The equation of state of the depleted Kondo model on the diamond chain

Spin-½ electrons move on an infinite one-dimensional lattice with sites A, B and C in each cell. Each site i of kind A also has a localized spin ½, labelled i′. Each cell's bonds, with the far end's cell offset in brackets, are A–B, A–C, B–A(1), C–A(1). Coordination numbers are 4 for A, and 2 for B and C.

  H = −Σ_bonds t T_ij + Σ_sites J_K S_i·S_i′,

with T_ij = Σ_σ (c†_iσ c_jσ + h.c.), n_i = n_i↑ + n_i↓ and S_i the spin at i. Here t = 1; J_K = 3 on A; J_K = 0 on B and C. Let e(n) be the ground-state energy per site at n electrons per site. What do bounds on it prove about the chemical potential, the charge gap at n = 2/3 and phase separation?

Bounds are rounded outwards (lower ones down, upper ones up), the lines' intercepts down and trial values Φ up. Percentages come from the printed numbers.

Lower bounds come from Anderson's argument. In a symmetry-averaged state equivalent terms have equal means, so one cell of H − μ Σ n_i has the same mean as any cluster operator h with the same total coefficient for each type of term. That mean is at least the lowest level of h over all particle numbers. The equivalent sites are B ~ C. The coefficients are optimized on the sites A0 B0 A1, and then on A0 B0 C0 A1 B1, there with T_ij and S_i·S_j allowed on further pairs, in 0.5 s a point. Sites are named by position, so B1 is site B of cell 1. Upper bounds are from matrix-product states of bond dimension up to 56. The gap between the two is given relative to the energy that the upper bound gains over uncorrelated sites, filled at random so as to minimize just the on-site terms.

At n = 2/3, with sites numbered from 1 as listed, the coefficients on three sites, at μ = −0.97, round to
  h = −4(T_12 + T_23)/2 + 3(S_1·S_1′ + S_3·S_3′)/2 + 0.97(n_1 + n_3)/2 + 1.94 n_2.
With 0, 1, 2, … electrons the lowest levels are about 0.00, −2.30, −3.843, −3.842, −2.57, 1.34, 5.82. The proved minimum gives e ≥ [−3.8428 − 0.97 × 2]/3 ≥ −1.928.

The table's other lower bounds, including all those on 5 sites, come from separate certificates that are not shown. Unless stated otherwise, what follows uses the better lower bound in each row. Each certificate holds at every density, as a line of slope μ below e(n).
n | lower bound, 3 sites | lower bound, 5 sites | upper bound | uncorrelated sites | gap | the better bound's line
1/6 | −0.659 | −0.659 | −0.624 | −0.375 | 14% | −0.001 − 3.952n
1/3 | −1.220 | −1.178 | −1.144 | −0.750 | 8.6% | −0.195 − 2.951n
1/2 | −1.697 | −1.441 | −1.309 | −0.750 | 24% | −0.886 − 1.111n
2/3 | −1.928 | −1.542 | −1.362 | −0.750 | 29% | −1.488 − 0.082n
5/6 | −2.090 | −1.552 | −1.362 | −0.750 | 31% | −1.516 − 0.044n
1 | −2.189 | −1.558 | −1.362 | −0.750 | 32% | −1.558
4/3 | −1.928 | −1.542 | −1.362 | −0.750 | 29% | −1.652 + 0.082n
5/3 | −1.220 | −1.178 | −1.144 | −0.750 | 8.6% | −6.097 + 2.951n
11/6 | −0.659 | −0.659 | −0.624 | −0.375 | 14% | −7.905 + 3.952n
Exactly, e(0) = 0 and e(2) = 0.

Since e is convex, its slopes on either side of n lie between those of any chords to a lower and a higher density. The best chords give:
  n = 1/6: μ ≥ (−0.659 − 0)/(1/6) ≥ −3.96 and μ ≤ (−1.144 + 0.659)/(1/6) ≤ −2.91
  n = 1/3: μ ≥ (−1.178 + 0.624)/(1/6) ≥ −3.33 and μ ≤ (−1.309 + 1.178)/(1/6) ≤ −0.78
  n = 1/2: μ ≥ (−1.441 + 1.144)/(1/6) ≥ −1.79 and μ ≤ (−1.362 + 1.441)/(5/6) ≤ 0.10
  n = 2/3: μ ≥ (−1.542 + 1.144)/(1/3) ≥ −1.20 and μ ≤ (−1.362 + 1.542)/(2/3) ≤ 0.27
  n = 5/6: μ ≥ (−1.552 + 1.309)/(1/3) ≥ −0.73 and μ ≤ (−1.362 + 1.552)/0.5 ≤ 0.38
  n = 1: μ ≥ (−1.558 + 1.309)/0.5 ≥ −0.50 and μ ≤ (−1.362 + 1.558)/(1/3) ≤ 0.59
  n = 4/3: μ ≥ (−1.542 + 1.362)/(2/3) ≥ −0.27 and μ ≤ (−1.144 + 1.542)/(1/3) ≤ 1.20
  n = 5/3: μ ≥ (−1.178 + 1.362)/(1/3) ≥ 0.55 and μ ≤ (−0.624 + 1.178)/(1/6) ≤ 3.33
  n = 11/6: μ ≥ (−0.659 + 1.144)/(1/6) ≥ 2.91 and μ ≤ (0 + 0.659)/(1/6) ≤ 3.96
The charge gap at n = 2/3, the jump of the slope, is at most 0.27 + 1.20 = 1.47. Chords cannot show that it is positive.

If two densities coexist, e is linear between them. That rules out these pairs, and any that enclose them:
  0 and 1/3: mixed with weights 1/2 and 1/2, they have energy at least −0.589, but e(1/6) ≤ −0.624;
  1/6 and 1/2: mixed with weights 1/2 and 1/2, they have energy at least −1.050, but e(1/3) ≤ −1.144;
  1/3 and 5/6: mixed with weights 2/3 and 1/3, they have energy at least −1.303, but e(1/2) ≤ −1.309;
  5/6 and 5/3: mixed with weights 2/5 and 3/5, they have energy at least −1.328, but e(4/3) ≤ −1.362;
  4/3 and 11/6: mixed with weights 1/3 and 2/3, they have energy at least −0.954, but e(5/3) ≤ −1.144;
  5/3 and 2: mixed with weights 1/2 and 1/2, they have energy at least −0.589, but e(11/6) ≤ −0.624.

At a given μ the density minimizes e − μn. A line a + sn and a trial value Φ of e − μn then require a + (s − μ)n ≤ Φ.
  At μ = −2.5 the state with n = 1/3 reaches −0.310, so n ≥ (−0.310 + 0.195)/(−2.951 + 2.5) ≥ 0.25 and n ≤ (−0.310 + 0.886)/(−1.111 + 2.5) ≤ 0.42.
  At μ = −1 the state with n = 1/3 reaches −0.810, so n ≥ (−0.810 + 0.195)/(−2.951 + 1) ≥ 0.31 and n ≤ (−0.810 + 1.516)/(−0.044 + 1) ≤ 0.74.
  At μ = 1 the state with n = 5/3 reaches −2.810, so n ≥ (−2.810 + 1.652)/(0.082 − 1) ≥ 1.26 and n ≤ (−2.810 + 6.097)/(2.951 − 1) ≤ 1.69.
  At μ = 2.5 the state with n = 5/3 reaches −5.310, so n ≥ (−5.310 + 1.652)/(0.082 − 2.5) ≥ 1.51 and n ≤ (−5.310 + 6.097)/(2.951 − 2.5) ≤ 1.75.